Bottom of the lowest band, from local energies, in a monoclinic lattice with space group P2/c

A particle in the infinite continuum has H = −∇² + V, where

V = −1.5 C₁ + 1.5 C₂ + 2 C₃
C₁ = cos x
C₂ = cos y
C₃ = sin y sin z

The coordinates are the phases bᵢ·r of the cell's reciprocal basis, so ∇² = ∂x² + 0.5∂x∂z + 1.25∂y² + 1.5∂z², with energies in units of ħ²b₁²/2m. Reciprocal vectors G = (h, j, l) have integer entries, and |G|² = h² + 0.5hl + 1.25j² + 1.5l². Bound the least energy E₀, which is measured from V's mean.

Bounds are rounded outwards (lower ones down, upper ones up). Percentages come from the printed numbers.

Term by term V ≥ −(1.5×1 + 1.5×1 + 2×1) = −5, and subdividing the cell proves V ≥ v = −4.01. To improve on E₀ ≥ −4.01, write H = (∇ + ∇S)†·(∇ + ∇S) + ε, with S real and periodic. Here ε = V + ∇²S − |∇S|² is the local energy of exp(−S). The first term is nonnegative and annihilates exp(−S), so min ε ≤ E₀ ≤ max ε (Barta).

Build S from C₁, C₂ and C₃. Each symmetrized wave C below has −∇²C = tC, so its coefficient in ∇Cᵢ·∇Cⱼ is that in CᵢCⱼ times (tᵢ + tⱼ − t)/2.

wave | t | size at most
C₁ | 1 | 1
C₂ | 1.25 | 1
C₃ | 2.75 | 1
C₄ = cos x cos y | 2.25 | 1
C₅ = sin(x − z) sin y | 3.25 | 1
C₆ = cos 2x | 4 | 1
C₇ = sin(x + z) sin y | 4.25 | 1
C₈ = cos 2y | 5 | 1
C₉ = cos 2z | 6 | 1
C₁₀ = sin 2y sin z | 6.5 | 1
C₁₁ = cos 2y cos 2z | 11 | 1

C₁² = 1/2 + (1/2) C₆, so |∇C₁|² = 1/2 − (1/2) C₆
C₁C₂ = C₄, so ∇C₁·∇C₂ = 0
C₁C₃ = −(1/2) C₅ + (1/2) C₇, so ∇C₁·∇C₃ = −(1/8) C₅ − (1/8) C₇
C₂² = 1/2 + (1/2) C₈, so |∇C₂|² = 5/8 − (5/8) C₈
C₂C₃ = (1/2) C₁₀, so ∇C₂·∇C₃ = −(5/8) C₁₀
C₃² = 1/4 − (1/4) C₈ − (1/4) C₉ + (1/4) C₁₁, so |∇C₃|² = 11/16 − (1/16) C₈ + (1/16) C₉ − (11/16) C₁₁

For S = s₁C₁ + s₂C₂ + s₃C₃, ε has mean −0.5 s₁² − 0.625 s₂² − 0.6875 s₃², and its terms include C₁ times −1.5 − s₁, C₂ times 1.5 − 1.25 s₂ and C₃ times 2 − 2.75 s₃.

The coefficients −1.5, 1.2 and 8/11 would make ∇²S cancel V. Tuned for a term-by-term estimate, S = −0.32 C₁ + 0.14 C₂ + 0.72 C₃ gives
ε = −0.41985 − 1.18 C₁ + 1.325 C₂ + 0.02 C₃ − 0.0576 C₅ + 0.0512 C₆ − 0.0576 C₇ + 0.04465 C₈ − 0.0324 C₉ + 0.126 C₁₀ + 0.3564 C₁₁.
The waves add up to at most 3.251 in size, so E₀ ≥ −3.68.

Tuned for the true minimum, S = −0.7 C₁ + 0.53 C₂ + 0.49 C₃ gives
ε = −0.58563125 − 0.8 C₁ + 0.8375 C₂ + 0.6525 C₃ − 0.08575 C₅ + 0.245 C₆ − 0.08575 C₇ + 0.19056875 C₈ − 0.01500625 C₉ + 0.324625 C₁₀ + 0.16506875 C₁₁.
At (0, π, π/2), ε ≈ −1.94, and subdivision proves −1.96 ≤ ε ≤ 1.9 everywhere.

Since min ε is concave in S, it can be maximized numerically, and then proved by subdivision. The listed waves join S in order of their terms' sizes in the last ε above. The shortfall is measured from the upper end of −1.5782 ≤ E₀ ≤ −1.5781, which Ritz's method and a Schur complement give in 536 fully symmetric functions (the ground state is positive, so it has that symmetry).

waves in S | rounded coefficients of C₁, C₂, C₃ | E₀ ≥ | relative shortfall | time
C₁, C₂ and C₃ | −0.70, 0.53, 0.49 | −1.958 | 24% | 83 ms
+ C₆, C₁₀ | −0.91, 0.56, 0.50 | −1.891 | 20% | 0.1 s
+ C₅, C₈, C₁₁ | −0.89, 0.75, 0.56 | −1.705 | 8.0% | 0.4 s
+ C₄, C₇, C₉ | −0.93, 0.74, 0.59 | −1.678 | 6.3% | 1.3 s
+ 11 more from the previous row's ε | −1.0, 0.81, 0.62 | −1.616 | 2.4% | 0.7 s
+ 22 more from the previous row's ε | −1.1, 0.86, 0.65 | −1.593 | 0.94% | 1.5 s

Add one wave to C₁, C₂ and C₃ and optimize again, for six of the eight others. C₅ with a rounded coefficient of −0.033 gives E₀ ≥ −1.902 (removing 15% of the shortfall), C₆ with 0.050 gives −1.893 (17%), C₇ with −0.027 gives −1.902 (15%), C₈ with 0.019 gives −1.932 (6.8%) and C₁₁ with 0.013 gives −1.900 (15%). C₁₀ removes little or nothing.

Second-order perturbation theory gives −1.5²×(1/2)/1 − 1.5²×(1/2)/1.25 − 2²×(1/4)/2.75 ≈ −2.389, which is provably too low, by about 51% of |E₀|.